Which solvable potential comes closest to a charge screened by an exponential cloud?

In the continuum in three dimensions, H = −½∇² + V(r) in atomic units, with V(r) = −(1/r + 0.005)e^(−0.01r). With n radial nodes, bound the levels (n = 0, ℓ = 3), (n = 3, ℓ = 0), (n = 0, ℓ = 6) and (n = 2, ℓ = 3) by pointwise comparison with solvable potentials. Errors, in brackets, are relative to the binding energy.

Bounds are rounded outwards (lower ones down, upper ones up). Errors and the gap come from the printed numbers.

Let U be V plus the centrifugal term. If U − W ≥ c everywhere, min–max puts each level above c plus W's level, and U − W ≤ c puts it below. Each c is proved in interval arithmetic, for rounded parameters. Only some of the forms tried are listed. On each side the last is the best, leaving aside any that barely improves on a simpler one. Errors are measured from the middle of the node count's interval.

For n = 0, ℓ = 3, U = −(1/r + 0.005)e^(−0.01r) + 6/r², and a validated node count gives −0.0262770 < E < −0.0262769.
- The Kratzer form, W = ½[s(s − 1)/r² − b/r], has the level ½[−b²/(2n + 2s)²]. With s = 3.71 and b = 1.72: W = 5.02705/r² − 0.86/r and U − W ≥ −0.000052, tightest at r ≈ 14 and ∞. Adding ½[−(1.72/7.42)²] ≈ −0.026867 gives E ≥ −0.02692 (2.4%).
- The Eckart form, W = ½[s(s − 1)α²/sinh²(αr) − bα coth(αr)], has the level ½[−b²/(2n + 2s)² − α²(n + s)²] if b > 2α(n + s)². With α = 0.0052, s = 3.99 and b = 1.99: W = 0.000161294952/sinh²(0.0052r) − 0.005174 coth(0.0052r) and U − W ≥ 0.0049758, tightest at r ≈ 12. Adding ½[−(1.99/7.98)² − 0.020748²] ≈ −0.0313088 gives E ≥ −0.026333 (0.21%).
- The oscillator form, W = ½[s(s − 1)/r² + b²r²], has the level ½[b(4n + 2s + 1)]. With s = 4 and b = 0.011: W = 6/r² + 0.0000605r² and U − W ≤ −0.06922, tightest at r ≈ 20. Adding ½[0.011·9] ≈ 0.04950 gives E ≤ −0.0197 (25%).
- Coulomb, with s = 4 and b = 2: W = 6/r² − 1/r and U − W ≤ 0.005, tightest at r = 0. Adding ½[−(2/8)²] ≈ −0.0312500 gives E ≤ −0.026250 (0.10%).
- From above, the search found no gain from moving s away from 4 in the Coulomb form.
The gap is 0.32%. This is how far the two best curves lie from U:
r | 7.9 | 12 | 17 | 24 | 32
probability inside r | 2% | 15% | 48% | 84% | 98%
Eckart, below | 0.000071 | 3×10⁻⁷ | 0.000035 | 0.000103 | 0.000169
Coulomb, above | 0.000005 | 0.000011 | 0.000022 | 0.000043 | 0.000073

For n = 3, ℓ = 0, U = −(1/r + 0.005)e^(−0.01r), and a validated node count gives −0.02629692 < E < −0.02629691.
- Coulomb, with s = 1 and b = 2: W = −1/r and U − W ≥ 0, tightest at r = ∞. Adding ½[−(2/8)²] ≈ −0.03125 gives E ≥ −0.0313 (19%).
- Kratzer, with s = 0.97 and b = 1.97: W = −0.01455/r² − 0.985/r and U − W ≥ 0, tightest at r = ∞. Adding ½[−(1.97/7.94)²] ≈ −0.03078 gives E ≥ −0.0308 (17%).
- Eckart, with α = 0.0053, s = 1 and b = 2.01: W = −0.0053265 coth(0.0053r) and U − W ≥ 0.005326, tightest at r = ∞. Adding ½[−(2.01/8)² − 0.0212²] ≈ −0.031788 gives E ≥ −0.02647 (0.66%).
- Coulomb, with s = 1 and b = 2: W = −1/r and U − W ≤ 0.005, tightest at r = 0. Adding ½[−(2/8)²] ≈ −0.0312500 gives E ≤ −0.026250 (0.18%).
- Eckart, with α = 0.0032, s = 1 and b = 2: W = −0.0032 coth(0.0032r) and U − W ≤ 0.00503928, tightest at r ≈ 25. Adding ½[−(2/8)² − 0.0128²] ≈ −0.03133192 gives E ≤ −0.0262926 (0.016%).

For n = 0, ℓ = 6, U = −(1/r + 0.005)e^(−0.01r) + 21/r², and a validated node count gives −0.00539105 < E < −0.00539104.
- Eckart, with α = 0.0059, s = 7 and b = 2.03: W = 0.00073101/sinh²(0.0059r) − 0.0059885 coth(0.0059r) and U − W ≥ 0.0059612, tightest at r ≈ 52. Adding ½[−(2.03/14)² − 0.0413²] ≈ −0.0113653 gives E ≥ −0.005405 (0.26%).
- Coulomb, with s = 7 and b = 1.97: W = 21/r² − 0.985/r and U − W ≤ 0.0045369, tightest at r ≈ 51. Adding ½[−(1.97/14)²] ≈ −0.0099003 gives E ≤ −0.005363 (0.52%).
- Eckart, with α = 0.0052, s = 7.03 and b = 2.03: W = 0.000573124968/sinh²(0.0052r) − 0.005278 coth(0.0052r) and U − W ≤ 0.00570437, tightest at r ≈ 64. Adding ½[−(2.03/14.06)² − 0.036556²] ≈ −0.01109114 gives E ≤ −0.0053867 (0.081%).

For n = 2, ℓ = 3, U = −(1/r + 0.005)e^(−0.01r) + 6/r², and a validated node count gives −0.00905472 < E < −0.00905471.
- Eckart, with α = 0.0055, s = 4 and b = 2.01: W = 0.0001815/sinh²(0.0055r) − 0.0055275 coth(0.0055r) and U − W ≥ 0.0054651, tightest at r ≈ 28. Adding ½[−(2.01/12)² − 0.033²] ≈ −0.0145726 gives E ≥ −0.009108 (0.59%).
- Coulomb, with s = 4 and b = 1.99: W = 6/r² − 0.995/r and U − W ≤ 0.0047715, tightest at r ≈ 34. Adding ½[−(1.99/12)²] ≈ −0.0137503 gives E ≤ −0.008978 (0.85%).
- Eckart, with α = 0.0047, s = 4.01 and b = 2.01: W = 0.0001333142545/sinh²(0.0047r) − 0.0047235 coth(0.0047r) and U − W ≤ 0.0053355, tightest at r ≈ 53. Adding ½[−(2.01/12.02)² − 0.028247²] ≈ −0.01438043 gives E ≤ −0.0090449 (0.11%).

By these comparisons, the step from (n = 3, ℓ = 0) up to (n = 0, ℓ = 3) is between −0.00005 and 0.00022, which leaves their order open.